Counting the bound states of the well r²e^(−r) + e^(−3r)

In the continuum in three dimensions, H = −∇² + V(r) (ħ = 1, mass ½), with V(r) = −15(r²e^(−r) + e^(−3r)). For E = 0, −2 and −5, limit the number N(ℓ) of levels below E with angular momentum ℓ, and the total Σ(2ℓ + 1)N(ℓ).

Limits and their constants are rounded outwards to the digits shown (lower ones down, upper ones up), before being turned into whole counts. The tables' limits and the percentages come from the printed numbers.

In t = ln r, N(ℓ) counts the levels of −d²/dt² − q below −λ², where λ = ℓ + ½ and q = r²(E − V). At E = 0, q = 15r⁴e^(−r) + 15r²e^(−3r), which peaks at r ≈ 4.0. As q ≤ 70.34 ≤ 8.5², only ℓ ≤ 7 can count (Hardy). Each nodal interval needs its own share of ∫q₊^p dt, where q₊ = max(q, 0) (Bargmann for p = 1, otherwise Glaser–Martin–Grosse–Thirring):
∫q₊ dt = 275/3 ≈ 91.667, times 1/2, gives N ≤ 45.84/λ
∫q₊² dt = 3412925/768 ≈ 4443.9, times 3/16, gives N ≤ 833.3/λ³
∫q₊⁴ dt ≈ 1.5430×10⁷, times 945/8192, gives N ≤ 1780000/λ⁷
Solvable wells in t, with y ∝ r^b, give both limits. Pöschl and Teller's c + Ay/(1 + y)² has ⌈(√(A + b²/4) − 2√(λ² − c))/b − ½⌉ levels. A negative count means none. Interval arithmetic proves:
(a) Aimed at ℓ = 5, y = (r/3.9)^(5/2) allows q ≥ −26.33 + 384y/(1 + y)², so N ≥ ⌈7.354 − 4√(λ² + 26.33)/5⌉.
(b) Aimed at ℓ = 0, y = (r/3.5)³ allows q ≥ −4.49 + 268y/(1 + y)², so N ≥ ⌈4.979 − 2√(λ² + 4.49)/3⌉.
(c) Aimed at ℓ = 5, y = (r/3.9)³ allows q ≤ 4.68 + 268y/(1 + y)², so N ≤ ⌈4.980 − 2√(λ² − 4.68)/3⌉ for λ² > 4.68.
(d) Aimed at ℓ = 0, y = (r/3.8)^(5/2) allows q ≤ 0.18 + 288y/(1 + y)², so N ≤ ⌈6.307 − 4√(λ² − 0.18)/5⌉.
The table has the three integral limits that depend on λ, which are to be rounded down, and the lettered ones, which are to be rounded up. Then come the range that all the limits prove, and the true N from a validated node count.
ℓ | p=1 | p=2 | p=4 | (a) | (b) | (c) | (d) | proved | N
0 | 91.7 | 6670 | 228000000 | 3.22 | 3.52 | none | 6.10 | 4–7 | 5
1 | 30.6 | 247 | 105000 | 3.07 | 3.24 | none | 5.16 | 4–6 | 4
2 | 18.4 | 53.4 | 2920 | 2.78 | 2.79 | 4.15 | 4.34 | 3–5 | 4
3 | 13.1 | 19.5 | 277 | 2.38 | 2.25 | 3.15 | 3.53 | 3–4 | 3
4 | 10.2 | 9.15 | 47.7 | 1.89 | 1.66 | 2.35 | 2.73 | 2–3 | 3
5 | 8.34 | 5.01 | 11.7 | 1.33 | 1.04 | 1.61 | 1.93 | 2 | 2
6 | 7.06 | 3.04 | 3.64 | 0.72 | 0.42 | 0.90 | 1.12 | 1 | 1
7 | 6.12 | 1.98 | 1.34 | 0.08 | −0.22 | 0.20 | 0.32 | 1 | 1
The total, 135, is bracketed by 4 + 12 + 15 + 21 + 18 + 22 + 13 + 15 = 120 and 7 + 18 + 25 + 28 + 27 + 22 + 13 + 15 = 155. For ℓ ≤ 7, Bargmann alone allows 721, and all the integrals 552. Numerically, as λ rises from ½, N drops at λ ≈ 1.3491, 3.0667, 4.6967, 6.2325 and 7.6972. These have Σλ ≈ 23.0422 and Σλ³ ≈ 833.032, which are 50% and 99.97% of their Lieb–Thirring limits, 45.84 and 833.3.

At E = −2, q = −2r² + 15r⁴e^(−r) + 15r²e^(−3r), which peaks at r ≈ 3.3 and vanishes at 5.38. As q ≤ 43.85 ≤ 7.5², only ℓ ≤ 6 can count. The integrals are about 43.312, 1328.3 and 1818400, so N ≤ 21.66/λ, 249.1/λ³ and 209800/λ⁷.
Morse's c + A(2y − y²) has ⌈(√A − √(λ² − c))/|b| − ½⌉ levels.
(a) Aimed at ℓ = 4, y = r/3.3 allows q ≥ −77.41 + 120(2y − y²), so N ≥ ⌈10.454 − √(λ² + 77.41)⌉.
(b) Aimed at ℓ = 0, y = (r/3.6)² allows q ≥ −1.97 + 42(2y − y²), so N ≥ ⌈2.740 − √(λ² + 1.97)/2⌉.
(c) Aimed at ℓ = 4, y = (r/3.2)⁴ allows q ≤ 7.26 + 152y/(1 + y)², so N ≤ ⌈2.623 − √(λ² − 7.26)/2⌉ for λ² > 7.26.
(d) Aimed at ℓ = 0, y = (r/2.8)³ allows q ≤ 0.22 + 208y/(1 + y)², so N ≤ ⌈13/3 − 2√(λ² − 0.22)/3⌉.
ℓ | p=1 | p=2 | p=4 | (a) | (b) | (c) | (d) | proved | N
0 | 43.4 | 2000 | 26900000 | 1.64 | 1.99 | none | 4.22 | 2–5 | 3
1 | 14.5 | 73.9 | 12300 | 1.52 | 1.71 | none | 3.39 | 2–4 | 2
2 | 8.67 | 15.95 | 344 | 1.30 | 1.30 | none | 2.70 | 2–3 | 2
3 | 6.19 | 5.81 | 32.7 | 0.98 | 0.85 | 1.51 | 2.03 | 1–2 | 2
4 | 4.82 | 2.74 | 5.62 | 0.57 | 0.38 | 0.83 | 1.35 | 1 | 1
5 | 3.94 | 1.50 | 1.38 | 0.07 | −0.10 | 0.23 | 0.69 | 1 | 1
6 | 3.34 | 0.91 | 0.43 | −0.49 | −0.59 | −0.33 | 0.02 | 0 | 0
The total, 53, is bracketed by 2 + 6 + 10 + 7 + 9 + 11 = 45 and 5 + 12 + 15 + 14 + 9 + 11 = 66.

At E = −5, q = 5r²(−1 + 3r²e^(−r) + 3e^(−3r)), which peaks at r ≈ 2.7 and vanishes at 3.73. As q ≤ 17.19 ≤ 4.5², only ℓ ≤ 3 can count. The integrals are about 12.9723, 156.68 and 33074, so N ≤ 6.487/λ, 29.38/λ³ and 3816/λ⁷.
(a) Aimed at ℓ = 0, y = (r/2.7)² allows q ≥ −4.93 + 21(2y − y²), so N ≥ ⌈1.791 − √(λ² + 4.93)/2⌉.
(b) Aimed at ℓ = 2, y = (r/2.5)⁶ allows q ≤ 3.56 + 64y/(1 + y)², so N ≤ ⌈0.925 − √(λ² − 3.56)/3⌉ for λ² > 3.56.
(c) Aimed at ℓ = 0, y = (r/2.5)⁴ allows q ≤ 0.18 + 72y/(1 + y)², so N ≤ ⌈1.680 − √(λ² − 0.18)/2⌉.
ℓ | p=1 | p=2 | p=4 | (a) | (b) | (c) | proved | N
0 | 12.98 | 236 | 489000 | 0.65 | none | 1.55 | 1–2 | 1
1 | 4.33 | 8.71 | 224 | 0.45 | none | 0.97 | 1 | 1
2 | 2.60 | 1.89 | 6.26 | 0.11 | 0.38 | 0.45 | 1 | 1
3 | 1.86 | 0.69 | 0.60 | −0.29 | −0.05 | −0.05 | 0 | 0
The total, 9, is bracketed by 1 + 3 + 5 = 9 and 2 + 3 + 5 = 10.